The scattering length of the potential e^(−r) + 4e^(−2r) in the s wave, bounded by its Born series

In the continuum in three dimensions, H = −∇² + g v(r) (ħ = 1, mass ½), with v(r) = e^(−r) + 4e^(−2r). At zero energy and ℓ = 0 the radial function R approaches 1 − a/r. How tightly do N Born terms confine a at g = −0.44 and g = 10, and what changes with v multiplied by e^(−r)?

Bounds are rounded outwards (lower ones down, upper ones up), as is the limit on the eigenvalues x, but coefficients in formulas go to the nearest. Percentages, except shares of μ, come from the printed numbers.

Expand r R = Σ(−g)ⁿfₙ from the free solution f₀ = r. Later orders are bounded and solve −fₙ₊₁″ = v fₙ with fₙ₊₁(0) = 0. Then a = m₀g − m₁g² + m₂g³ − …, with mₙ = fₙ₊₁(∞).

v f₀ = r e^(−r) + 4r e^(−2r)
f₁ = 3 − (2 + r)e^(−r) − (1 + r)e^(−2r)
m₀ = 3
v f₁ = 3e^(−r) + (10 − r)e^(−2r) − (9 + 5r)e^(−3r) − (4 + 4r)e^(−4r)
f₂ = 757/216 − 3e^(−r) − (9/4 − r/4)e^(−2r) + (37/27 + 5r/9)e^(−3r) + (3/8 + r/4)e^(−4r)
m₁ = 757/216 ≈ 3.504630
v f₂ = 757e^(−r)/216 + 595e^(−2r)/54 − (57/4 − r/4)e^(−3r) − (206/27 − 14r/9)e^(−4r) + (1265/216 + 89r/36)e^(−5r) + (3/2 + r)e^(−6r)
f₃ = 82637/18000 − 757e^(−r)/216 − 595e^(−2r)/216 + (169/108 − r/36)e^(−3r) + (185/432 − 7r/72)e^(−4r) − (7393/27000 + 89r/900)e^(−5r) − (11/216 + r/36)e^(−6r)
m₂ = 82637/18000 ≈ 4.590944
m₃ ≈ 6.120474, m₄ ≈ 8.186255, m₅ ≈ 10.95637, m₆ ≈ 14.66579

These are moments of a positive measure μ on the eigenvalues x of the Birman–Schwinger kernel K = √v (−∇²)⁻¹ √v, and a = ∫ g dμ/(1 + gx). Here Tr K = 2 and Tr K² = 17/9 ≈ 1.8889, which exceeds each x², so 0 < x < 1/0.72. For g > −0.72, Jensen's inequality for dμ shows that 3g/(1 + 757g/648) is below a for repulsion and above it for attraction. For x dμ it gives a ≤ 3g − (757g²/216)/(1 + 247911g/189250). For (1 − 0.72x)dμ, whose mean is (m₁ − 0.72m₂)/(m₀ − 0.72m₁) = 67213/160875, it gives a ≥ 0.681745g/(1 + 67213g/160875) + 2.31826g/(1 + 25g/18). With m₀m₂ − m₁² = 8692039/5832000, m₀m₃ − m₁m₂ ≈ 2.2719 and m₁m₃ − m₂² ≈ 0.37322, the two-point Gauss rule sharpens the first formula to (3g + 1.06834g²)/(1 + 1.52432g + 0.250417g²). Decimals are shown rounded, while these formulas, the Born sums and the bounds use unrounded ones. The tables use such rules for N moments, fixing nodes at the ends of the range as needed (Radau, Lobatto), and gaps are relative to a as found by direct integration.

At g = −0.44 the sector has no bound state, since 0.44 < 0.72:
N | Born sum | lower | upper | gap
1 | −1.320 | −3.40 | −1.32 | 71%
2 | −1.998 | −3.07 | −2.71 | 12%
3 | −2.390 | −2.991 | −2.921 | 2.4%
4 | −2.619 | −2.963 | −2.94662 | 0.56%
5 | −2.754 | −2.9485 | −2.947374 | 0.038%
6 | −2.833 | −2.947448 | −2.94740404 | 0.0015%
Direct integration (uncertified) gives −2.94740452, so the four-term sum misses by 11% and the Gauss rule by 0.027%.

At g = 10 the series diverges, its radius being below m₀/m₁ ≈ 0.8560:
N | Born sum | lower | upper | gap
1 | 30.00 | 2.01 | 30.0 | 797%
2 | −320.5 | 2.36 | 6.47 | 117%
3 | 4270 | 2.87 | 5.15 | 65%
4 | −56930 | 3.31 | 4.65 | 38%
5 | 761700 | 3.34 | 3.63 | 8.3%
6 | −1.019×10⁷ | 3.496 | 3.608 | 3.2%
7 | 1.365×10⁸ | 3.497 | 3.5171 | 0.57%
Direct integration (uncertified) gives 3.5121, so the upper bound has 85% of the slack at N = 4.

With v multiplied by e^(−r):
v f₀ = r e^(−2r) + 4r e^(−3r)
f₁ = 59/108 − (1/4 + r/4)e^(−2r) − (8/27 + 4r/9)e^(−3r)
m₀ = 59/108 ≈ 0.5462963
v f₁ = 59e^(−2r)/108 + 59e^(−3r)/27 − (1/4 + r/4)e^(−4r) − (35/27 + 13r/9)e^(−5r) − (32/27 + 16r/9)e^(−6r)
f₂ = 900419/3888000 − 59e^(−2r)/432 − 59e^(−3r)/243 + (3/128 + r/64)e^(−4r) + (253/3375 + 13r/225)e^(−5r) + (4/81 + 4r/81)e^(−6r)
m₁ = 900419/3888000 ≈ 0.2315892
m₂ ≈ 0.1082218, m₃ ≈ 0.05128168
Now Tr K = 25/36 ≈ 0.69444 and Tr K² = 15337/64800 ≈ 0.23668, so 0 < x < 1/2. For g > −2, 0.130778g/(1 + 0.182219g) + 0.415518g/(1 + g/2) ≤ a ≤ 59g/108 − 0.231589g²/(1 + 0.467301g). At g = −0.44 that is −0.296953 ≤ a ≤ −0.296810, around the integrated −0.29685485, a gap of 0.048% instead of 2.4%. The Gauss rule (59g/108 + 0.0622835g²)/(1 + 0.537937g + 0.0299444g²) gives a ≤ −0.29685444. Numerically, the largest x is 1/2.104 instead of 1/0.7470, and its share of μ 87% instead of 85%.